Nucleation of superconductivity at a surface in a reversing magnetic field

The linearized Ginzburg–Landau operator H = −∂²/∂x² + (−i∂/∂y − A(x))² acts in the continuum half-plane, with ∂ψ/∂x = 0 at x = 0. The field B = A′ is −2 for 0 < x < 0.5, −0.5 for 0.5 < x < 2 and 1 for x > 2, and A(0) = 0. Enclose E, the bottom of the spectrum.

Bounds are rounded outwards (lower ones down, upper ones up), and the least values of G and the parabolas' minima are rounded down. Gaps come from the printed numbers.

Here A = −2x, −½x − 0.75 and x − 3.75 in turn. For ψ = e^(iky)f(x), the potential for f is (A − k)², with lowest level E(k).

From above, take f = 63 + 4x − 4x² on 0 < x < 4.5, and 0 elsewhere.
x | ∫f² | ∫f′² | ∫Af² | ∫A²f²
0 to 0.5 | 60803/30 | 8/3 | −61121/60 | 142913/210
0.5 to 2 | 55923/10 | 72 | −606999/80 | ≈10550.0
2 to 4.5 | 18875/6 | 3880/3 | −9875/3 | 2870375/672
The best k is ⟨A⟩ ≈ −1.10524, with energy 0.1271 + 1.4400 − 1.2216, so E ≤ 0.346.

At k = −1.1, for any continuous F, expanding ∫(f′ + Ff)² ≥ 0 bounds E(k) by the least of G = F′ − F² + (A + 1.1)².
x | F | G | least
0 to 0.25 | −0.16x | 1.05 − 4.4x + 3.9744x² | 0.198
0.25 to 0.5 | −0.09 + 0.2x | 1.4019 − 4.364x + 3.96x² | 0.209
0.5 to 0.75 | −0.09 + 0.2x | 0.3144 − 0.314x + 0.21x² | 0.197
0.75 to 1 | −0.09 + 0.2x | 0.3144 − 0.314x + 0.21x² | 0.197
1 to 1.25 | −0.09 + 0.2x | 0.3144 − 0.314x + 0.21x² | 0.210
1.25 to 1.5 | −0.04 + 0.16x | 0.2809 − 0.3372x + 0.2244x² | 0.210
1.5 to 1.75 | 0.08 + 0.08x | 0.1961 − 0.3628x + 0.2436x² | 0.200
1.75 to 2 | 0.29 − 0.04x | −0.0016 − 0.3268x + 0.2484x² | 0.187
2 to 2.25 | 0.05 + 0.08x | 7.1 − 5.308x + 0.9936x² | 0.187
2.25 to 2.5 | −0.4 + 0.28x | 7.1425 − 5.076x + 0.9216x² | 0.212
2.5 to 2.75 | −0.5 + 0.32x | 7.0925 − 4.98x + 0.8976x² | 0.185
2.75 to 3 | −0.5 + 0.32x | 7.0925 − 4.98x + 0.8976x² | 0.185
above 3 | −2.24 + 0.9x | 2.9049 − 1.268x + 0.19x² | 0.789
The boundary term has the right sign, as F(0) = 0 ≥ 0, so E(−1.1) ≥ 0.185, against an uncertified estimate of 0.320.

Outside −4.25 ≤ k ≤ 2.5, |A − k| ≥ 2.5 for 0 ≤ x ≤ 2. Any zero of A − k then has 2.5 magnetic lengths of uniform field on each side. Cut out with Neumann ends, that oscillator starts above 0.98|B|, and the potential is higher everywhere else, so E(k) ≥ 0.98. In between, E(k) − k² is a minimum of functions linear in k, so it's concave and lies above its chords. Fine step potentials bound E(k) at each node:
k | E(k) ≥ | parabola below E back to the last node (rounded) | its minimum
−4.25 | 8.700 | – | –
−1.6 | 0.491 | k² + 2.7523k + 2.3346 | 0.491 at −1.6
−1.2 | 0.323 | k² + 2.3800k + 1.7390 | 0.323 at −1.2
−1 | 0.330 | k² + 2.2350k + 1.5650 | 0.316 at −1.12
−0.8 | 0.397 | k² + 2.1350k + 1.4650 | 0.330 at −1
0 | 0.967 | k² + 1.5125k + 0.9670 | 0.395 at −0.76
1.2 | 0.999 | k² − 1.1733k + 0.9670 | 0.622 at 0.59
2.5 | 0.999 | k² − 3.7000k + 3.9990 | 0.576 at 1.85
The weakest stretch, −1.2 to −1, gives E ≥ 0.316.

Finite elements at k = −1.126 give E ≤ 0.319112. Adding nodes where the bound is weakest, with each E(k) bounded to five places:
nodes | weakest k | lower | gap/max abs(B) | seconds
2 | −0.30 | −6.9 | 3.6 | 0.4
4 | −1.22 | −0.51 | 0.41 | 0.7
7 | −1.17 | 0.303 | 0.0081 | 1
11 | −1.13 | 0.319031 | 4.1e-5 | 2
With 11 nodes, the parabolas stay above the unrounded upper bound outside [−1.14, −1.1], so any minimizing k lies there.

At k = −1.126, ⟨x⟩ ≈ 1.36, ⟨(A − k)²⟩ ≈ 0.202 and E″ ≈ 1.5, and the regions hold 0.19791, 0.55955 and 0.24254 of the state (uncertified). The band dips at least 0.680 below the bulk Landau level 1.